Two-orbital bosons with pair exchange on the square tube at filling 1

Each site of the infinite square tube (four legs, joined by a ring of rungs at every step) holds any number of bosons a and b, with n = n_a + n_b. A site has 2 leg bonds and 2 rung bonds.
H = −Σ_leg K_ij − ½ Σ_rung K_ij + Σ u_i, with K_ij = a_i†a_j + b_i†b_j + h.c. and u = 1.1n(n − 1) − 0.1(a†² + b†²)(a² + b²).
Bound e, the lowest energy per site at mean density ⟨n⟩ = 1.

Bounds and percentage ranges are rounded outwards (lower ends down, upper ends up). Gaps and other percentages come from the printed numbers.

Anderson's bound writes H as a sum of overlapping cluster Hamiltonians h, each at least its lowest level. A chemical potential handles the density: replacing u by v = u + 1.2n shifts e by 1.2. Each h conserves N = Σ n, so small N can be diagonalized (levels at or near the minimum are rounded down, to certified floors). For the tail of large N, h is bounded by a sum of one-site floors, since ±K_ij ≤ n_i + n_j, and (a†² + b†²)(a² + b²) ≤ n² gives u ≥ −1.1n + n².
A leg bond has h = −K₁₂ + (1/3)(v₁ + v₂). On |b, b⟩, |a, b⟩, |a, a⟩, |b², 0⟩, |ab, 0⟩, |a², 0⟩ (symmetrized) it is [0.8, 0, 0, −2, 0, 0; 0, 0.8, 0, 0, −2, 0; 0, 0, 0.8, 0, 0, −2; −2, 0, 0, 22/15, 0, −1/15; 0, −2, 0, 0, 23/15, 0; 0, 0, −2, −1/15, 0, 22/15]. For N = 0…4 the lowest levels are 0, −0.6, −0.9224, −0.9, −0.586. For whole n the floor is (1/3)n² − (29/30)n ≥ 0.7n − 2 on each end, so h ≥ 0.7N − 4, which is at least −0.5 from N = 5 on.
A rung bond has 1/2 times the h of a leg bond.
So e ≥ −1.2 − 0.9224 − 0.4612 ≥ −2.584.

For the star of bonds around a site, let h be 0.59u + 0.67n at the centre, plus the mean of 0.29u + 0.58n − K over its 2 leg neighbours, plus the mean of 0.12u + 0.32n − 0.5K over its 2 rung neighbours. For N = 0…8 the lowest levels are 0, −0.352, −0.577, −0.702, −0.766, −0.768, −0.725, −0.629, −0.492, and none is below −0.305 from there to N = 12. For whole n the floor is 0.59n² − 1.479n ≥ 0.3n − 1.198 on the centre, 0.145n² − 0.3695n ≥ 0.3n − 0.759 on each of 2 tips and 0.06n² − 0.156n ≥ 0.3n − 0.864 on each of 2 tips, so h ≥ 0.3N − 4.444, which is at least −0.544 from N = 13 on. The stars add up to H with u replaced by u + 1.57n, so e ≥ −1.57 − 0.768 ≥ −2.338.

Trial states bound e from above. The best Gutzwiller product of one-site states that was found has probabilities P(0), P(1), … ≈ 0.290, 0.465, 0.205, 0.037, 0.003, <0.001, … with a condensate amplitude of 0.98. From its unrounded amplitudes, on-site energy 0.671 and hopping −2.868 give e ≤ −2.197. Products of clusters of 2 sites, holding 1/2 of the leg bonds, give −2.208. Matrix-product states of bond dimension 2, 4 and 8 give −2.217, −2.229 and −2.236.

In the table, a cluster's bonds first have equal weights within a class, each with its share of its ends. Then each u, n and bond gets its own weight. The chemical potential is optimized for every entry. Sectors up to the listed N are certified one by one, on symmetric states, which hold the lowest level by Perron–Frobenius. Gaps from the reweighted bounds to −2.236 are relative to T = 2.87, the size of the hopping energy in the matrix-product state.
clusters | sites | N ≤ | states in the largest sector | e ≥ (equal) | e ≥ (reweighted) | gap | seconds
bonds | 2, 2 | 18 | 670 | −2.584 | −2.584 | 12% | 0.7
pairs of adjacent bonds of one class | 3, 3 | 8 | 671 | −2.438 | −2.434 | 6.9% | 0.4
4-rings | 4, 4 | 10 | 4904 | −2.413 | −2.390 | 5.4% | 1
stars | 5 | 13 | 138644 | −2.341 | −2.338 | 3.6% | 65

Once averaged over the lattice's symmetries, a state has the same ⟨n⟩, ⟨u⟩ and ⟨K⟩ throughout each class, and reweighting exploits that. The optimum of the equally weighted stars has these uncertified averages:
part | averages | its best share of the class's u or K
α: 1 site of degree 4 | ⟨n⟩ = 1.00, ⟨u⟩ = 0.588 | 0.59
β: 2 sites of degree 1 | ⟨n⟩ = 1.00, ⟨u⟩ = 0.553 | 0.29
γ: 2 sites of degree 1 | ⟨n⟩ = 1.00, ⟨u⟩ = 0.529 | 0.12
2 leg bonds α–β | ⟨K⟩ = 1.95 | 1.00
2 rung bonds α–γ | ⟨K⟩ = 1.92 | 1.00
After reweighting, ⟨u⟩ = 0.570 on sites, ⟨K⟩ = 1.94 on leg bonds and ⟨K⟩ = 1.93 on rung bonds. Leaving the weights of n or of u unoptimized gives −2.339 or −2.341. With all weights free, also making equivalent sites agree on every P(n) up to n = 4 adds nothing visible. At the reweighted optimum (−2.338) the 5-site cluster has N = 5, and P(n) ≈ 0.263, 0.501, 0.209, 0.026, 0.001, <0.001, … on a site of degree 4, against 0.279, 0.480, 0.206, 0.033, 0.002, <0.001, … in the matrix-product state. Thus −2.338 ≤ e ≤ −2.236, and the Gutzwiller bound is too high by 1.3% to 5.0% of T.

With the hopping scaled by s, using reweighted 4-rings:
s | e ≥ | Gutzwiller e ≤
1/4 | −0.317 | −0.193
1/2 | −0.961 | −0.804
3/4 | −1.666 | −1.488
5/4 | −3.122 | −2.919
3/2 | −3.859 | −3.649
2 | −5.342 | −5.120
As e is concave in s, the true hopping energy at s = 1 is at least (−5.342 + 2.236)/1 = −3.106 and at most (−2.236 + 0.317)/0.75 < −2.558.